Weighted cluster bounds for the infinite-U Hubbard model on the square tube at n = 1/2

Spin-½ electrons move on an infinite one-dimensional lattice with sites A, B, C and D in each cell, and the operators c are projected so that no site is doubly occupied. Each cell's bonds, with the far end's cell offset in brackets, are of two types:
  α (legs): A–A(1), B–B(1), C–C(1), D–D(1)
  β (rungs): A–B, A–D, B–C, C–D
Each site has four bonds.

  H = −Σ_bonds t T_ij,

with T_ij = Σ_σ (c†_iσ c_jσ + h.c.) and n_i = n_i↑ + n_i↓. Here t = 1. There are n = 1/2 electrons per site, or 2 per cell, and e is the ground-state energy per site. How well do clusters of 2 to 10 sites bound e from below?

Bounds are rounded outwards (lower ones down, upper ones up). Unless stated otherwise, gaps and percentages come from the printed numbers.

Single bonds. First write H as a sum of two-site operators h.
  α, 4 per cell: h = −T_12. With N = 0 to 2 electrons the lowest levels are 0, −1 and 0.
  β, 4 per cell: the same h as α.
The minima add, so e ≥ [4 × (−1) + 4 × (−1)]/4 = −2.0000.

Upper bounds come from trial states. Uncorrelated sites, filled at random, have energy 0. A Fermi sea with one fixed spin direction on each site (a net spin of 0.25 per site) gives e ≤ −0.8183. Matrix-product states of bond dimension 16, 40 and 100 give e ≤ −0.8104, −0.8605 and −0.8746. A gap is the distance from a lower bound to −0.8746, relative to the energy 0.8746 gained over the uncorrelated sites.

Anderson's clusters. Averaging a ground state over the lattice's symmetries keeps its energy and gives equivalent terms equal means. All sites are equivalent. So if a cluster operator h has the same total coefficient, for each type of term, as one cell of H − μ Σ n_i, then 4e − 2μ = ⟨h⟩, which is at least the lowest level λ of h over all sectors of particle number and Sᶻ. Each bound has its own best μ, and a cluster's means refer to a mixture of the lowest states of h with the right density. The table gives the lower bound on e when each total is shared equally, and when the shares are optimized. Sites are named by position, so B1 is site B of cell 1.
row | sites | shape | bonds | largest sector | equal weights | optimized | gap | seconds
(a) | A0 B0 A1 | path | 1α 1β | 6 | −1.4143 | −1.4143 | 62% | <0.1
(b) | A0 B0 A1 B1 | 4-ring | 2α 2β | 12 | −1.4143 | −1.4143 | 62% | <0.1
(c) | A0 B0 C0 B1 | star | 1α 2β | 12 | −1.3661 | −1.3661 | 56% | <0.1
(d) | A0 B0 C0 D0 A1 | 4-ring, one dangling site | 1α 4β | 30 | −1.4272 | −1.3259 | 52% | <0.1
(e) | A0 A1 B1 D1 A2 | star | 2α 2β | 30 | −1.1714 | −1.1714 | 34% | <0.1
(f) | A0 B0 C0 A1 B1 C1 | two 4-rings | 3α 4β | 90 | −1.2535 | −1.2204 | 40% | <0.1
(g) | A0 A1 B1 C1 D1 A2 | 4-ring, two dangling sites | 2α 4β | 90 | −1.2143 | −1.1609 | 33% | 0.1
(h) | A0 B0 C0 D0 A1 B1 C1 | three 4-rings | 3α 6β | 210 | −1.1962 | −1.1887 | 36% | 0.2
(i) | A0 B0 A1 B1 C1 D1 A2 | two 4-rings, one dangling site | 3α 5β | 210 | −1.1729 | −1.1050 | 26% | 0.3
(j) | A0 B0 C0 D0 A1 B1 C1 D1 | six 4-rings | 4α 8β | 560 | −1.1585 | −1.1585 | 32% | 0.1
(k) | A0 B0 A1 B1 C1 D1 A2 B2 | three 4-rings | 4α 6β | 560 | −1.1169 | −1.0435 | 19% | 0.3
(l) | A0 B0 C0 D0 A1 B1 C1 D1 A2 | six 4-rings, one dangling site | 5α 8β | 1680 | −1.0731 | −1.0377 | 19% | 0.9
(m) | A0 B0 C0 A1 B1 C1 D1 A2 B2 | four 4-rings | 5α 7β | 1680 | −1.0855 | −1.0299 | 18% | 2
(n) | A0 B0 C0 D0 A1 B1 C1 D1 A2 B2 | seven 4-rings | 6α 9β | 4200 | −1.0529 | −1.0115 | 16% | 6
(o) | A0 B0 C0 A1 B1 C1 D1 A2 B2 C2 | five 4-rings | 6α 8β | 4200 | −1.0586 | −1.0119 | 16% | 3
With equal weights (d), (f), (g), (h) and (i) each lose to some smaller cluster. Optimized, (k) with 8 sites beats every equal-weight row. At equal size, optimized (c) beats (b), (e) beats (d), (g) beats (f), (i) beats (h), (k) beats (j) and (m) beats (l) despite having fewer bonds.

Number the sites as listed, from 1. Row (d) has bonds α 15, β 12 14 23 34. Its optimized weights, at μ = 0.14, round to
  h = −4 T_15 − 3.44(T_12 + T_14)/2 − 0.56(T_23 + T_34)/2 − 0.11 n_1 − 0.28(n_2 + n_4)/2 − 0.09 n_3 − 0.08 n_5.
With 0, 1, 2, … electrons the lowest levels are about 0.00, −4.79, −5.585, −5.582, −5.14, −0.56. The proved minimum gives e ≥ [−5.5849 + 0.14 × 2]/4 ≥ −1.3263. A separate certificate, not shown, has less rounded coefficients, and its own minimum over all particle numbers gives −1.3259.

Row (f) has bonds α 14 25 36, β 12 23 45 56. Its optimized weights, at μ = 0, round to
  h = −0.78(T_14 + T_36)/2 − 3.22 T_25 − 4(T_12 + T_23 + T_45 + T_56)/4 + 0.22(n_1 + n_3 + n_4 + n_6)/4 − 0.22(n_2 + n_5)/2.
The levels are about 0.00, −3.89, −4.835, −4.882, −4.59, −3.72, 0.00. The proved minimum gives e ≥ −4.8816/4 = −1.2204.

Row (g) has bonds α 12 26, β 23 25 34 45. Its optimized weights, at μ = 0.46, round to
  h = −4(T_12 + T_26)/2 − 3.45(T_23 + T_25)/2 − 0.55(T_34 + T_45)/2 − 0.69(n_1 + n_6)/2 − 0.35 n_2 − 0.78(n_3 + n_5)/2 − 0.02 n_4.
The levels are about 0.00, −4.10, −5.37, −5.564, −5.557, −5.23, −1.84. The proved minimum gives e ≥ [−5.5636 + 0.46 × 2]/4 = −1.1609.

Row (m) has bonds α 14 25 36 48 59, β 12 23 45 47 56 67 89. In its certificate, at μ = 0.02, h is the sum over rows of the coefficient times the average of the operators.
operators | equal share | mean at equal shares (uncertified) | optimized coefficient, rounded
T_ij on α bonds, total −4:
  T_14 | 1/5 | 0.57 | −0.9
  T_25 | 1/5 | 0.50 | −1.12
  T_36 | 1/5 | 0.70 | −0.2
  T_48 | 1/5 | 0.59 | −0.84
  T_59 | 1/5 | 0.63 | −0.94
T_ij on β bonds, total −4:
  T_12 | 1/7 | 0.58 | −0.36
  T_23 | 1/7 | 0.53 | −0.21
  T_45 | 1/7 | 0.34 | −1.42
  T_47 | 1/7 | 0.44 | −0.67
  T_56 | 1/7 | 0.33 | −0.86
  T_67 | 1/7 | 0.59 | −0.25
  T_89 | 1/7 | 0.61 | −0.23
n_i, total −0.08:
  n_1 | 1/9 | 0.53 | 0.06
  n_2 | 1/9 | 0.50 | −0.02
  n_3 | 1/9 | 0.50 | −0.05
  n_4 | 1/9 | 0.49 | −0.03
  n_5 | 1/9 | 0.48 | −0.06
  n_6 | 1/9 | 0.50 | −0.01
  n_7 | 1/9 | 0.55 | 0.06
  n_8 | 1/9 | 0.46 | −0.06
  n_9 | 1/9 | 0.47 | 0.03
The levels are about 0.00, −2.55, −3.81, −4.08, −4.160, −4.161, −4.02, −3.66, −2.57, −0.08. The proved minimum gives e ≥ [−4.1609 + 0.02 × 2]/4 ≥ −1.0303. A separate certificate with less rounded coefficients gives −1.0299. Equal weights let ⟨T_89⟩ exceed ⟨T_56⟩ by 0.28, and the optimum brings both to about 0.47.

Reweighting (m) gains 0.0556, or 26% of its gap at equal weights. By the unrounded bounds of separate runs, reweighting only T_ij gives 97% of that gain and only n_i gives 4%.

The gap 0.1553 of (m) splits among the terms of H by the difference of their uncertified means:
term | coefficient per site | mean in the bound | in the best trial state | part of the gap
T_ij on α bonds | −1 | 0.562 | 0.461 | 0.101
T_ij on β bonds | −1 | 0.468 | 0.414 | 0.054

Result: −1.0115 ≤ e ≤ −0.8746, a gap of 16%. The lower bound comes from row (n), by a separate certificate that is not shown. The best mean-field energy found, −0.8183, is too high by 0.0563 to 0.1932.